Two atoms in a one-dimensional trap with a point barrier

Atoms A and B of masses 1 and 4 move on a continuous line, each in a harmonic trap with ħ = ω = 1, at whose centre sits a fixed point barrier C. Pairs repel by gδ(x − x′), with g(AB) = 1, g(AC) = 5 and g(BC) = 2. E is the second level of odd parity.

Bounds are rounded outwards (lower ones down, upper ones up). Gaps come from the printed numbers.

In mass-scaled coordinates this is a plane oscillator, where a pair of reduced mass μ makes a δ line of strength γ = g√μ: 1√(4/5) = 0.89443 for AB, 5√1 = 5.0000 for AC and 2√4 = 4.0000 for BC. Each ordering fills a wedge of angle φ, with cos²φ = (4/5) × 1/1² = 4/5 (26.565°) for BAC, cos²φ = (4/5) × 4/4² = 1/5 (63.435°) for ABC and φ = 90° for ACB. Free levels are 2, 2, 4, 4, 4, 4, 6, 6, …, and hard cores on all three pairs give 1 + 180°/63.435° in ABC, so 2 ≤ E ≤ 3.838.

In the free states with (1, 0) and (0, 1) quanta along and across AB, √π V = 0.89443 × [[1, 0], [0, 0]] + 5.0000 × [[4/5, 2/5], [2/5, 1/5]] + 4.0000 × [[1/5, −2/5], [−2/5, 4/5]] ≈ [[5.694, 0.400], [0.400, 4.200]], with eigenvalues 4.100 and 5.794, so first order estimates 2 + 5.794/√π = 5.269, beyond even the hard-core value.

Weinstein weakens each line by letting it act on only n Hermite modes. With G their free resolvent, each negative eigenvalue of 1/γ + G(ε) is a level lifted above ε. Take ε = 3.08 and the mode x exp(−x²/2), which leaves 1.58 for the motion across. On one line G = Γ(−0.54)/2Γ(−0.04) = 0.0696. Between lines whose directions differ by θ, √π G = Σⱼ C(2j, j) 4⁻ʲ cos²ʲ⁻¹θ (cos²θ − 2j sin²θ)/(2j + 2 − ε):
AB and AC, θ = 26.565°: √(4/5) × [−1/1.08 + (1/5)/0.92 − (2/25)/4.92 − (14/125)/6.92 + …], so the whole series gives G = −0.4056
AB and BC, θ = 63.435°: √(1/5) × [−1/1.08 − (7/10)/0.92 − (9/40)/2.92 − (23/400)/4.92 − (217/16000)/6.92 + …], so G = −0.4486
AC and BC, θ = 180° − 90.000°: G = 0 at a right angle.
On AB, AC and BC, 1/γ + G = [[1.1180 + 0.0696, −0.4056, −0.4486], [−0.4056, 0.2000 + 0.0696, 0], [−0.4486, 0, 0.2500 + 0.0696]], with eigenvalues −0.010, 0.294 and 1.49. Of two free levels under 3.08, one can stay, so E ≥ 3.08. At 3.13, [[1.230, −0.379, −0.450], [−0.379, 0.312, 0], [−0.450, 0, 0.362]] lifts zero of two, too few.

Rayleigh–Ritz with polynomials in each wedge's polar coordinates gives upper bounds. Gaps are relative to the shift from 2, about 1.13.
n | trial functions | lower | upper | gap | time
1 | 6 | 3.08 | 3.53 | 40% | 0.12 s
2 | 18 | 3.1249 | 3.1323 | 0.65% | 0.14 s
4 | 60 | 3.12724 | 3.12753 | 0.026% | 0.18 s
8 | 126 | 3.127480 | 3.127519 | 0.0035% | 0.30 s
16 | 270 | 3.1275128 | 3.1275188 | 0.00053% | 0.77 s
32 | 432 | 3.12751778 | 3.12751878 | 8.8×10⁻⁵% | 2.3 s
So 3.12751778 ≤ E ≤ 3.12751878. Eight modes give 2.796 without AB (whose trial ⟨V⟩ is 0.228), 2.958 without AC (whose trial ⟨V⟩ is 0.076) and 3.001 without BC (whose trial ⟨V⟩ is 0.097).

The same methods enclose the other low levels of this symmetry.
level | free | bounds (lower at n = 8) | all cores hard
lowest | 2 | [2.768905, 2.768907] | 1 + 180°/90.000° ≈ 3.000 in ACB
third | 4 | [4.704772, 4.704780] | 3 + 180°/90.000° ≈ 5.000 in ACB
fourth | 4 | [4.725924, 4.725926] | 1 + 360°/90.000° ≈ 5.000 in ACB
fifth | 4 | [5.02616, 5.02628] | 3 + 180°/63.435° ≈ 5.838 in ABC
sixth | 4 | [5.192840, 5.192876] | 1 + 360°/63.435° ≈ 6.675 in ABC

Scaling all couplings:
g(AB), g(AC), g(BC) | lower at n = 16 | upper
0.1, 0.5, 0.2 | 2.2777448 | 2.2777450
0.5, 2.5, 1 | 2.8391043 | 2.8391071
2, 10, 4 | 3.3831776 | 3.3831866
10, 50, 20 | 3.7229407 | 3.7229506